Free energy of the Ising model with couplings of both signs on the stacked Shastry–Sutherland lattice with two types of bond

The infinite stacked Shastry–Sutherland lattice has sites A, B, C and D in each cell (x,y,z). With a bare letter meaning cell 0, the bonds of type 1 are the translates of A–B, A–B(1,0,0), A–C, A–C(0,−1,0), A–D(1,−1,0), B–C, B–D, B–D(0,−1,0), C–D and C–D(1,0,0); those of type 2 are the translates of A–A(0,0,1), B–B(0,0,1), C–C(0,0,1) and D–D(0,0,1). Each site has a spin + or −, and δᵢⱼ is 1 for equal spins and 0 otherwise. The Boltzmann weight has a factor (7/8)^δᵢⱼ for each bond of type 1 and 2^δᵢⱼ for each bond of type 2. Up to a shift of the energy's zero, that is H = −ΣJσᵢσⱼ with βJ₁ = −0.067 and βJ₂ = 0.347. Z sums these weights on a box of N sites with free boundaries. Bound p = lim (ln Z)/N, which is −βf per site.

Bounds are rounded outwards (lower ones down, upper ones up), and the gaps between them come from the printed numbers.

The best product state found is uniform. By Gibbs–Bogoliubov, p is at least any state's entropy plus its mean log weight, here ln 2 + (5/4) ln(7/8) + (1/2) ln 2, so p ≥ 0.8728.

Order the sites by z, then y, then x, then letter, and write the weight as a product of one factor W per site, which depends on that site and on a few earlier ones, its shield. Summing over the last site turns its W into a number R(shield), and so on backwards, so each site multiplies Z by between min R and max R. Moving a positive factor from some sites in one W to their translates in another leaves p unchanged, and can make R more even. Each site is numbered 0, and its shield 1, 2, … is the first k of its list, but always includes those before the semicolon, with which it interacts.
A: D(1,−1,0), C(0,−1,0), A(0,0,−1); C(0,0,−1), B(0,0,−1), B(1,0,−1), D(0,−1,0), A(−1,0,0), D(1,0,−1), D(0,0,−1)
B: A, A(−1,0,0), D(0,−1,0), B(0,0,−1); C(0,0,−1), D(0,0,−1), C(−1,0,0), A(0,1,−1), B(0,1,−1), D(1,0,−1)
C: B, A, C(0,0,−1); A(0,1,−1), D(1,0,−1), D(0,0,−1), C(−1,0,0), B(0,1,−1), B(1,1,−1), C(0,1,−1)
D: C, B, C(−1,0,0), D(0,0,−1); B(0,1,−1), A(−1,1,−1), C(−1,1,−1), D(0,1,−1), C(0,1,−1), A(0,1,−1)
Shield states are listed up to reversing all spins.

With nothing moved, only the sites that interact with site 0 matter.
A: W = (7/8)^(δ₀₁ + δ₀₂) · 2^δ₀₃, so R(+++) = 49/32 + 1 = 81/32, R(++−) = 49/64 + 2 = 177/64, R(+−+) = R(+−−) = 7/4 + 7/8 = 21/8.
B: W = (7/8)^(δ₀₁ + δ₀₂ + δ₀₃) · 2^δ₀₄, so R(++++) = 343/256 + 1 = 599/256, R(+++−) = 343/512 + 2 = 1367/512, R(++−+) = R(+−++) = R(+−−−) = 49/32 + 7/8 = 77/32, R(++−−) = R(+−+−) = R(+−−+) = 49/64 + 7/4 = 161/64.
C: W = (7/8)^(δ₀₁ + δ₀₂) · 2^δ₀₃, so R(+++) = 49/32 + 1 = 81/32, R(++−) = 49/64 + 2 = 177/64, R(+−+) = R(+−−) = 7/4 + 7/8 = 21/8.
D: W = (7/8)^(δ₀₁ + δ₀₂ + δ₀₃) · 2^δ₀₄, so R(++++) = 343/256 + 1 = 599/256, R(+++−) = 343/512 + 2 = 1367/512, R(++−+) = R(+−++) = R(+−−−) = 49/32 + 7/8 = 77/32, R(++−−) = R(+−+−) = R(+−−+) = 49/64 + 7/4 = 161/64.
Hence 81/32 × 599/256 × 81/32 × 599/256 ≤ e^(4p) ≤ 177/64 × 1367/512 × 177/64 × 1367/512, and 0.889 ≤ p ≤ 1.000.

At k = 3, move factors from 2,3 of B to 0,1 of A and 1,2 of D to 0,1 of C.
A: W = (7/8)^(δ₀₁ + δ₀₂) · 2^δ₀₃ · (14/13)^δ₀₁, so R(+++) = 343/208 + 1 = 551/208, R(++−) = 343/416 + 2 = 1175/416, R(+−+) = 49/26 + 7/8 = 287/104, R(+−−) = 49/52 + 7/4 = 35/13.
B: W = (7/8)^(δ₀₁ + δ₀₂ + δ₀₃) · 2^δ₀₄ · (13/14)^δ₂₃, so R(++++) = 1.244 + 0.929 = 2.173, R(+++−) = 0.622 + 1.857 = 2.479, R(++−+) = R(+−++) = 1.531 + 0.875 = 2.406, R(++−−) = R(+−+−) = 0.766 + 1.750 = 2.516, R(+−−+) = 1.625 + 0.711 = 2.336, R(+−−−) = 0.8125 + 1.4219 ≈ 2.234.
C: W = (7/8)^(δ₀₁ + δ₀₂) · 2^δ₀₃ · (14/13)^δ₀₁, so R(+++) = 343/208 + 1 = 551/208, R(++−) = 343/416 + 2 = 1175/416, R(+−+) = 49/26 + 7/8 = 287/104, R(+−−) = 49/52 + 7/4 = 35/13.
D: W = (7/8)^(δ₀₁ + δ₀₂ + δ₀₃) · 2^δ₀₄ · (13/14)^δ₁₂, so R(++++) = 1.244 + 0.929 = 2.173, R(+++−) = 0.622 + 1.857 = 2.479, R(++−+) = 1.4219 + 0.8125 ≈ 2.234, R(++−−) = 0.711 + 1.625 = 2.336, R(+−++) = R(+−−−) = 1.531 + 0.875 = 2.406, R(+−+−) = R(+−−+) = 0.766 + 1.750 = 2.516.
Hence, rounding outwards, 551/208 × 2.172 × 551/208 × 2.172 ≤ e^(4p) ≤ 1175/416 × 2.516 × 1175/416 × 2.516, and 0.874 ≤ p ≤ 0.981.

At k = 6, move factors from 2,3 of A to 0,4 of C; 1,3 of A to 0,6 of D; 2,3 of C to 0,4 of A; 1,3 of C to 0,5 of B; 2,4 of D to 0,6 of B; 1,4 of D to 0,6 of C and 3,4 of D to 0,5 of C.
A: W = (7/8)^(δ₀₁ + δ₀₂) · 2^δ₀₃ · (20/19)^(δ₁₃ + δ₂₃) · (20/21)^δ₀₄. The 32 sums run from R(++−−++) = 0.7656 + 1.9048 ≈ 2.670 to R(+++−++) = 1.697 + 1.055 = 2.752.
B: W = (7/8)^(δ₀₁ + δ₀₂ + δ₀₃) · 2^δ₀₄ · (20/21)^δ₀₅ · (21/22)^δ₀₆. The 32 sums run from R(++++++) = 1.218 + 1 = 2.218 to R(+++−++) = 0.609 + 2.000 = 2.609.
C: W = (7/8)^(δ₀₁ + δ₀₂) · 2^δ₀₃ · (19/20)^δ₀₄ · (21/20)^(δ₁₃ + δ₂₃) · (21/22)^(δ₀₅ + δ₀₆). The 32 sums run from R(++−−−−) = 0.766 + 1.731 = 2.497 to R(++−+++) = 0.663 + 2.000 = 2.663.
D: W = (7/8)^(δ₀₁ + δ₀₂ + δ₀₃) · 2^δ₀₄ · (19/20)^δ₀₆ · (22/21)^(δ₁₄ + δ₂₄ + δ₃₄). The 32 sums run from R(++−−+−) = 0.802 + 1.742 = 2.544 to R(+++−++) = 0.636 + 2.000 = 2.636.
Hence, rounding outwards, 2.670 × 2.218 × 2.496 × 2.543 ≤ e^(4p) ≤ 2.752 × 2.610 × 2.663 × 2.637, and 0.906 ≤ p ≤ 0.981.

Next, arbitrary moved factors are optimized for each side separately, the lower one by a local search. The upper bound is then the Markov entropy decomposition, which replaces the entropy per site by that of a site given its shield. Gaps are relative to Δ = p − 0.8728, the gain over uniformly random states, which is 0.0655 at the midpoint of the best bounds.
k | shield states | p ≥ | p ≤ | gap/Δ | time
3 | 24 | 0.902 | 0.968 | 101% | 0.09 s
4 | 32 | 0.905 | 0.964 | 90% | 0.09 s
5 | 64 | 0.919 | 0.954 | 53% | 0.2 s
6 | 128 | 0.933 | 0.945 | 18% | 0.2 s
7 | 256 | 0.9341 | 0.9430 | 14% | 0.2 s
8 | 512 | 0.9347 | 0.9421 | 11% | 0.3 s
9 | 1,024 | 0.9348 | 0.9417 | 11% | 0.7 s
10 | 2,048 | 0.9357 | 0.9408 | 7.8% | 1 s

The Bethe approximation, 0.9373, is not excluded by the bounds. At k = 8, the upper bound is 1.000 with nothing moved, no better with one-site factors, 0.9422 with pairs, no better with triples and 0.9421 with four-site factors, as with all factors.

The local distribution that attains the k = 10 upper bound has, uncertified, ⟨δᵢⱼ⟩ = 0.448 on type 1 and ⟨δᵢⱼ⟩ = 0.675 on type 2, against 0.500 and 0.500 in the product state. With the weight 2^(δᵢⱼ) changed to w^(δᵢⱼ), the bounds on p are these.
w | product state ≥ | k = 8 ≥ | k = 8 ≤
5/4 | 0.637 | 0.6482 | 0.6507
3/2 | 0.728 | 0.7530 | 0.7573
5/3 | 0.781 | 0.8173 | 0.8227
2 | 0.872 | 0.9347 | 0.9421
5/2 | 0.993 | 1.088 | 1.099
3 | 1.124 | 1.222 | 1.235
5 | 1.571 | 1.627 | 1.649